A moment bootstrap for the extended Hubbard model on the face-centred cubic lattice at n = 1

Spin-½ electrons move on an infinite three-dimensional lattice. The bond vectors, in the lattice basis, are (1,0,0), (0,1,0), (0,0,1), (1,0,−1), (1,−1,0), (0,1,−1). Each site has twelve bonds.

  H = Σ_bonds [−t T_ij + V q_i q_j] + Σ_sites (U/2) q_i²,

with T_ij = Σ_σ (c†_iσ c_jσ + h.c.) and q_i = n_i − 1. Here t = 1, V = 1 and U = 8. There is n = 1 electron per site, and e is the ground-state energy per site. Which families of operators raise the lower bound on e most?

Bounds on e are rounded outwards (lower ones down, upper ones up). Gaps and percentages come from the rounded bounds.

For any operators O_a, the matrix ⟨O_a† O_b⟩ is positive semidefinite. The expectation values (moments) of a ground state averaged over the symmetries of H obey this. So the least energy of all symmetric moments that do, and that have the given density, is a lower bound, which a sum of squares certifies. Sites are named by position, so 100 is the site at (1,0,0). The equation of motion
  [c↑(111), H] = −[c↑(011) + c↑(012) + c↑(021) + c↑(101) + c↑(102) + c↑(110) + c↑(112) + c↑(120) + c↑(121) + c↑(201) + c↑(210) + c↑(211)] + 8(n↓(111) − ½) c↑(111) + [q(011) + q(012) + q(021) + q(101) + q(102) + q(110) + q(112) + q(120) + q(121) + q(201) + q(210) + q(211)] c↑(111)
suggests which O to try.

Positive density matrices on single bonds, kept throughout, give e ≥ −13.0416. At that optimum the amplitudes g = ⟨c†_i↑ c_j↑⟩ around a site have Σg² = 12 × 0.49827² ≈ 2.979, above Pauli's limit ⟨n↑⟩(1 − ⟨n↑⟩) = 0.500 × 0.500 ≈ 0.250. Operators are taken from windows: those of radius 0 and 1, counted in bonds, around the sites 001 010 011 100 101 110 hold 6 and 38 sites. Taking as O every c_i and c†_i in the largest window gives −4.8865. That optimum has Σg² = 12 × 0.1215² ≈ 0.177. The site is empty, spin up, spin down or doubly occupied with probabilities 0.4925, 0.0075, 0.0075 and 0.4925, for which Cauchy–Schwarz allows 0.0075(√0.4925 + √0.4925)² ≈ 0.015, so no state has these moments. Adding b_iσ = (2n_i,−σ − 1)c_iσ gives −4.1053.

Upper bounds come from trial states. Uncorrelated sites, filled at random so as to minimize just the on-site terms, have energy 0. A Hartree–Fock state in a doubled cell (local spins up to 0.36, hardly any net spin) gives e ≤ −0.8991. Separate rods holding 13/24 of the bonds, in matrix-product states of bond dimension 50, give e ≤ −0.6376. A gap is the distance from a lower bound to −0.8991, relative to the energy 0.8991 gained over the uncorrelated sites.

Each round now tries every remaining family and keeps the best. One-site operators fill the window of radius 1, and the others that of radius 0, which has 12 bonds. Here a pair i, j is a bond; a triple i, j, k is any three connected sites; S is the spin. Adjoints and all spin components are included. The 4-site ρ is the density matrix of the sites 000 001 010 100. A ground state also has ⟨[H, O]⟩ = 0, which is tried for number-conserving O of low degree whose equation needs no new moments. Trials above a size limit were skipped. Each entry is the rise of the rounded lower bound, in percent of the distance 3.2062 from −4.1053 to the upper bound, and 0 stands for anything under 0.05.
family | new moments at first | round 1 | round 2 | round 3 | round 4 | round 5
{n_i, n_i², S_i, c†_i c_j} | 80 | 63.3 | 0.8 | 0.4 | 0.6 | kept
{c_i c_i, c_i c_j} | 28 | 5.3 | 0 | 0 | 0.1 | 0.1
q_i c_j | 47 | 66.7 | kept | kept | kept | kept
S_i c_j | 49 | 1.2 | 0.4 | 1.1 | kept | kept
c†_i c_j c_j | 48 | 0.1 | 0.2 | 0.3 | not tried | not tried
S_i S_j | 7 | 0 | 0 | 0 | 0 | 0
q_i q_j | 5 | 0 | 0 | 0 | 0 | 0
{c†_i b_j, b†_i b_j} | 54 | 3.3 | 0 | 0 | 0 | 0.2
S_i b_j | 49 | 2.6 | 0.3 | 0.5 | not tried | not tried
q_i b_j | 47 | 52.1 | 0.7 | 0.6 | not tried | not tried
c†_i c_j c_k | 266 | 0 | 1.2 | kept | kept | kept
q_i q_j c_k | 184 | 23.2 | 0.3 | not tried | not tried | not tried
4-site ρ | 69 | 61.1 | 0.3 | 0.2 | 0.1 | 0.2
⟨[H, O]⟩ = 0 | 0 | no equations | no equations | no equations | no equations | no equations
Once q_i c_j is in, the gain from c†_i c_j c_k grows from 0% to 1.2%. Once c†_i c_j c_k is in, the gain from S_i c_j grows from 0.4% to 1.1%. Most of what {n_i, n_i², S_i, c†_i c_j} offered in round 1 is also supplied by q_i c_j. Most of what 4-site ρ offered in round 1 is also supplied by q_i c_j.

In the ladder each row adds to those above it. The last columns are some uncertified means at one optimum. Sums and limits use their unrounded values.
added | moments | largest matrix | seconds for this solve alone | lower bound | gap | q_i² | T_ij | q_i q_j | S_i·S_j | Σg² | its Cauchy–Schwarz limit
bonds only | 10 | 4 | <0.1 | −13.0416 | 1351% | 0.542 | 1.993 | −0.542 | −0.344 | 2.979 | 0.248
c_i | 20 | 38 | <0.1 | −4.8865 | 443% | 0.985 | 0.486 | −0.985 | −0.011 | 0.177 | 0.015
b_i | 40 | 76 | 0.1 | −4.1053 | 357% | 0.677 | 0.459 | −0.677 | −0.099 | 0.158 | 0.219
q_i c_j | 87 | 100 | 0.2 | −1.9660 | 119% | 0.311 | 0.440 | −0.095 | −0.203 | 0.145 | 0.214
c†_i c_j c_k | 346 | 220 | 7 | −1.9282 | 114% | 0.292 | 0.436 | −0.080 | −0.133 | 0.143 | 0.207
S_i c_j | 377 | 244 | 10 | −1.8937 | 111% | 0.300 | 0.437 | −0.079 | −0.038 | 0.143 | 0.210
{n_i, n_i², S_i, c†_i c_j} | 435 | 244 | 10 | −1.8735 | 108% | 0.288 | 0.440 | −0.064 | −0.045 | 0.145 | 0.205
{c†_i b_j, b†_i b_j} | 551 | 244 | 12 | −1.8656 | 107% | 0.288 | 0.440 | −0.063 | −0.046 | 0.145 | 0.205
all the others at once | 1002 | 376 | 53 | −1.8355 | 104% | 0.294 | 0.438 | −0.064 | −0.047 | 0.144 | 0.208
A spin with twelve neighbours has Σ_j S_i·S_j ≥ −3.5. In the row 'q_i c_j', a site holds a spin with probability 0.690, which allows −2.415, yet the sum is −2.438. The later rows respect this to 0.01.

From the bound −1.8656 after round 5, leaving out c_i costs 0.8148; b_i costs 0.3819; q_i c_j costs 0.0755; S_i c_j costs 0.0395; {n_i, n_i², S_i, c†_i c_j} costs 0.0281; c†_i c_j c_k costs 0.0250; {c†_i b_j, b†_i b_j} costs 0.0079.

The gap 0.9364 of the best bound splits among the terms of H by the difference of their uncertified means:
term | coefficient per site | mean in the bound | in the best trial state | part of the gap
q_i² | 4 | 0.2945 | 0.2451 | −0.198
T_ij | −6 | 0.4385 | 0.2996 | 0.833
q_i q_j | 6 | −0.0638 | −0.0136 | 0.301

Result: −1.8355 ≤ e ≤ −0.8991, a gap of 104%.